Thermal correlation of the spin-½ anisotropic XY ferromagnet in a field on the square lattice with two types of bond at T = 12

The infinite square lattice has sites A and B in each cell (x,y). With a bare letter meaning cell 0, the bonds of type 1 are the translates of A–B, A–B(−1,0) and A–B(0,−1); those of type 2 are the translates of A–B(−1,−1). Each site has Pauli matrices X, Y, Z, and H is the sum of −2 XᵢXⱼ − YᵢYⱼ over bonds of type 1, −XᵢXⱼ − (1/2) YᵢYⱼ over bonds of type 2 and −Zᵢ over sites. Bound ⟨X₁X₂⟩, where spin 1 is on A and spin 2 is on B, in any equilibrium state at temperature T = 12 that has all of H's symmetries.

Bounds are rounded outwards (lower ones down, upper ones up), unless marked "about". Gaps come from the printed numbers.

In equilibrium no local operator a can lower the free energy, which gives the energy–entropy balance ⟨a†[H,a]⟩/T ≥ ⟨a†a⟩ ln(⟨a†a⟩/⟨aa†⟩). The right side is convex, and so at least its tangent (1 + t)⟨a†a⟩ − c⟨aa†⟩ whenever c ≥ eᵗ.

Number the nearby sites 3 = B(−1,0), 4 = B(0,−1), 5 = B(−1,−1), 6 = A(1,0), 7 = A(0,1), 8 = A(1,1). Then [H, X₁] = 2iZ₁Y₂ + 2iZ₁Y₃ + 2iZ₁Y₄ + iZ₁Y₅ − 2iY₁ and [H, Z₁] = 4iY₁X₂ − 2iX₁Y₂ + 4iY₁X₃ − 2iX₁Y₃ + 4iY₁X₄ − 2iX₁Y₄ + 2iY₁X₅ − iX₁Y₅, and so on. Symmetry, with complex conjugation, reduces the averages needed below to m₁ = ⟨X₁X₂⟩, m₂ = ⟨Y₁Y₂⟩, m₃ = ⟨Z₁Z₂⟩, m₄ = ⟨Z₁⟩, m₅ = ⟨Y₁Y₃⟩, m₆ = ⟨Y₁Y₅⟩, m₇ = ⟨Y₂Y₃⟩, m₈ = ⟨Y₂Y₅⟩, m₉ = ⟨X₁X₃⟩, m₁₀ = ⟨X₁X₅⟩, m₁₁ = ⟨X₂X₃⟩ and m₁₂ = ⟨X₂X₅⟩. Each inequality is scaled to whole numbers.

For a lower bound:
a = −iY₂ + X₁Z₂ − iY₁ + Z₁X₂ has ⟨a†a⟩ = 4 − 4m₁ + 4m₂ + 4m₃, ⟨aa†⟩ = 4 + 4m₁ + 4m₂ − 4m₃ and ⟨a†[H,a]⟩ = −16 + 16m₁ − 16m₂ − 16m₃ + 16m₄ + 16m₅ + 4m₆ + 16m₇ + 4m₈ + 32m₉ + 8m₁₀ − 32m₁₁ − 8m₁₂, and with t = 1, c = 11/4 gives 5 + 61m₁ + 5m₂ − 61m₃ + 4m₄ + 4m₅ + m₆ + 4m₇ + m₈ + 8m₉ + 2m₁₀ − 8m₁₁ − 2m₁₂ ≥ 0.
a = −iY₂ + X₁Z₂ + iY₁ − Z₁X₂ has ⟨a†a⟩ = 4 − 4m₁ − 4m₂ − 4m₃, ⟨aa†⟩ = 4 + 4m₁ − 4m₂ + 4m₃ and ⟨a†[H,a]⟩ = −16 + 16m₁ + 16m₂ + 16m₃ + 16m₅ + 4m₆ − 16m₇ − 4m₈ + 32m₉ + 8m₁₀ − 32m₁₁ − 8m₁₂, and with t = 1, c = 11/4 gives 5 + 61m₁ − 5m₂ + 61m₃ + 4m₅ + m₆ − 4m₇ − m₈ + 8m₉ + 2m₁₀ − 8m₁₁ − 2m₁₂ ≥ 0.
The positive operator (1 + X₂X₃)(1 − X₁X₃) gives 1 − m₁ − m₉ + m₁₁ ≥ 0.
Added with weights 1, 1, 14, these make 24 + 108m₁ + 4m₄ + 8m₅ + 2m₆ + 2m₉ + 4m₁₀ − 2m₁₁ − 4m₁₂ ≥ 0. As no m exceeds 1 in size, m₁ ≥ −25/54, about −0.463.

For an upper bound:
a = −iY₂ − X₁Z₂ − iY₁ − Z₁X₂ has ⟨a†a⟩ = 4 + 4m₁ + 4m₂ − 4m₃, ⟨aa†⟩ = 4 − 4m₁ + 4m₂ + 4m₃ and ⟨a†[H,a]⟩ = 16 + 16m₁ + 16m₂ − 16m₃ + 16m₅ + 4m₆ + 16m₇ + 4m₈ + 32m₉ + 8m₁₀ + 32m₁₁ + 8m₁₂, and with t = 3/2, c = 9/2 gives 28 − 80m₁ + 28m₂ + 80m₃ + 4m₅ + m₆ + 4m₇ + m₈ + 8m₉ + 2m₁₀ + 8m₁₁ + 2m₁₂ ≥ 0.
a = −iY₂ − X₁Z₂ + iY₁ + Z₁X₂ has ⟨a†a⟩ = 4 + 4m₁ − 4m₂ + 4m₃, ⟨aa†⟩ = 4 − 4m₁ − 4m₂ − 4m₃ and ⟨a†[H,a]⟩ = 16 + 16m₁ − 16m₂ + 16m₃ + 16m₄ + 16m₅ + 4m₆ − 16m₇ − 4m₈ + 32m₉ + 8m₁₀ + 32m₁₁ + 8m₁₂, and with t = 3/2, c = 9/2 gives 28 − 80m₁ − 28m₂ − 80m₃ + 4m₄ + 4m₅ + m₆ − 4m₇ − m₈ + 8m₉ + 2m₁₀ + 8m₁₁ + 2m₁₂ ≥ 0.
The positive operator (1 − X₂X₃)(1 − X₁X₃) gives 1 + m₁ − m₉ − m₁₁ ≥ 0.
Added with weights 1, 1, 11, these make 67 − 149m₁ + 4m₄ + 8m₅ + 2m₆ + 5m₉ + 4m₁₀ + 5m₁₁ + 4m₁₂ ≥ 0. As no m exceeds 1 in size, m₁ ≤ 99/149, about 0.664.

Imposing this for every a on k connected sites, at 12 equally spaced t up to ±0.6875, with stationarity and positive density matrices on k + 1 sites, is a semidefinite program. Gaps are relative to the last interval's midpoint, 0.185.
k | shapes of k sites | unknown averages | m₁ ≥ | m₁ ≤ | gap | time
1 | 1 | 10 | −1.000 | 1.000 | 1081% | 0.09 s
2 | 3 | 45 | −0.043 | 0.407 | 243% | 0.4 s
3 | 4 | 415 | 0.052 | 0.317 | 143% | 10 s

At k = 3, the range is [−1.000, 1.000] without the balance inequalities, [0.004, 0.975] with only the negative t, [0.041, 0.318] with only the positive t, and [0.050, 0.339] with four t up to ±0.5625. Leaving out stationarity gives [0.049, 0.319]. At other temperatures, with the t spaced to suit, it is [0.035, 0.048] at T = 48, [0.056, 0.111] at T = 24, [−0.060, 0.864] at T = 6 and [−0.271, 0.980] at T = 3.